Bound states of a tree with nine attractive vertices and four leads

The wires are AB, BC, CD, CE, CF, DG, FH, HI, IJ, IK, KL, LM of length 1. Half-infinite leads start at E, H, I and J. A continuous ψ has the energy ∫ψ′² + Σαψ(vertex)², with α = −3/2 at G and L; α = −1 at D, F, J, K and M; α = −1/2 at B and E; α = 0 at A, C, H and I. Count the levels λ = −κ² below the continuum, and bound them.

Bounds on λ and κ are rounded outwards (lower ones down, upper ones up), and for the supersolution κ coth κℓ is rounded down and κ/sinh κℓ up. Percentages and factors come from the printed bounds, and are rounded up.

For given vertex values, named after the vertices, the least energy is approached with ψ linear on the wires and nearly constant on the leads:

A² + 3B²/2 + 4C² + D² + E²/2 + F² − G²/2 + 2H² + 3I² + K² + L²/2 − 2AB − 2BC − 2CD − 2CE − 2CF − 2DG − 2FH − 2HI − 2IJ − 2IK − 2KL − 2LM
= (A − B)² + (1/2)(B − 2C)² + (1/2)(E − 2C)² − (1/2)(G + 2D)² + 3(D − C/3)² − (1/3)(C + 3F)² + 4(F − H/4)² + (7/4)(H − 4I/7)² + (17/7)(I − 7J/17 − 7K/17)² − (7/17)(J + K)² + (K − L)² − (1/2)(L + 2M)² + 2M².

With four negative squares, there are exactly four negative levels.

Cutting every wire at its midpoint lowers all levels, and forcing ψ = 0 at a vertex's neighbours raises the lowest. Either way, each attractive vertex is left at the centre of a star, whose κ solves one equation.

vertex | cut star | pinned star
B | κ[2 tanh(κ/2)] = 1/2, κ ≤ 0.723 | unbound: Σ1/ℓ = 2 ≥ 1/2
D, F, K | κ[2 tanh(κ/2)] = 1, κ ≤ 1.044 | unbound: Σ1/ℓ = 2 ≥ 1
E | κ[1 + tanh(κ/2)] = 1/2, κ ≤ 0.416 | unbound: Σ1/ℓ = 1 ≥ 1/2
G | κ[tanh(κ/2)] = 3/2, κ ≤ 1.981 | κ[coth(κ)] = 3/2, κ ≥ 1.28
J | κ[1 + tanh(κ/2)] = 1, κ ≤ 0.739 | unbound: Σ1/ℓ = 1 ≥ 1
L | κ[2 tanh(κ/2)] = 3/2, κ ≤ 1.307 | unbound: Σ1/ℓ = 2 ≥ 3/2
M | κ[tanh(κ/2)] = 1, κ ≤ 1.544 | unbound: Σ1/ℓ = 1 ≥ 1

So −3.93 ≤ λ₁ ≤ −1.63.

For given vertex values, the least energy plus κ²∫ψ² is a quadratic form. Its matrix Q has the diagonal α + κ×(leads) + Σκ coth κℓ and the off-diagonals −κ/sinh κℓ. At κ = 1.56, (κ coth κℓ, κ/sinh κℓ) is (1.704, 0.686) for ℓ = 1. Rounded down and applied to (1, 1, 2, 16, 1, 1, 54, 1, 1, 1, 1, 1, 1), Q gives

A: 1.704×1 − 0.686×1 = 1.018
B: 2.908×1 − 0.686×(1 + 2) = 0.85
C: 6.816×2 − 0.686×(1 + 16 + 1 + 1) = 0.598
D: 2.408×16 − 0.686×(2 + 54) = 0.112
E: 2.764×1 − 0.686×2 = 1.392
F: 2.408×1 − 0.686×(2 + 1) = 0.35
G: 0.204×54 − 0.686×16 = 0.04
H: 4.968×1 − 0.686×(1 + 1) = 3.596
I: 6.672×1 − 0.686×(1 + 1 + 1) = 4.614
J: 2.264×1 − 0.686×1 = 1.578
K: 2.408×1 − 0.686×(1 + 1) = 1.036
L: 1.908×1 − 0.686×(1 + 1) = 0.536
M: 0.704×1 − 0.686×1 = 0.018

Such a positive vector with no negative row (a supersolution) makes Q positive semidefinite, so λ₁ ≥ −2.4336. In general Q has one negative pivot for each level below −κ². Take the pivots from A to M.

At κ = 1.558 they are 1.70, 2.63, 6.63, 2.33, 2.69, 2.33, 0.00026, 4.60, 6.56, 2.19, 2.33, 1.70, 0.426, and at 1.557 the negative one is G's −0.00086, so −2.4274 ≤ λ₁ ≤ −2.4242.
At κ = 1.287 they are 1.50, 2.10, 5.72, 1.90, 2.18, 1.88, −0.315, 3.97, 5.64, 1.68, 1.89, 1.19, 4.0×10⁻⁵, and at 1.286 the negative ones are G's −0.32 and M's −0.0019, so −1.6564 ≤ λ₂ ≤ −1.6537.
At κ = 0.437 they are 1.06, 0.743, 2.99, 0.811, 0.564, 0.353, −3.10, 0.979, 2.67, 0.148, −0.064, 15.3, 0.0017, and at 0.436 the negative ones are G's −3.1, K's −0.088 and M's −0.021, so −0.19097 ≤ λ₃ ≤ −0.19009.
At κ = 0.308 they are 1.03, 0.623, 2.57, 0.686, 0.256, −0.855, 0.665, −2.78, 3.75, 0.081, −0.019, 51.0, 0.012, and at 0.307 the negative ones are F's −0.88, H's −2.9, K's −0.055 and M's −0.022, so −0.09487 ≤ λ₄ ≤ −0.09424.

Against those upper bounds, κ² of the deepest cut stars overstates the binding energies by at most 62%, 45%, a factor of 9.0 and a factor of 12, and the supersolution, with κ set just above the numerical ground state's, overstates the first by at most 0.39%.

With R the inverse of the zero-energy form's matrix, changing one α by −1/Rᵥᵥ makes that form singular, and a level passes through zero.

vertex | α | Rᵥᵥ | the count becomes
A | 0 | 9/7 | 5 for α < −7/9 ≈ −0.778
B | −1/2 | 2/7 | 5 for α < −4
C | 0 | −3/7 | 3 for α ≥ 7/3
D | −1 | 2/7 | 5 for α < −9/2
E | −1/2 | 2/7 | 5 for α < −4
F | −1 | 2/7 | 5 for α < −9/2
G | −3/2 | −6/7 | 3 for α ≥ −1/3
H | 0 | 4/7 | 5 for α < −7/4
I | 0 | 0 | 4 for every α
J | −1 | −10/7 | 3 for α ≥ −3/10 ≈ −0.300
K | −1 | 1 | 5 for α < −2
L | −3/2 | 0 | 4 for every α
M | −1 | 1/2 | 5 for α < −3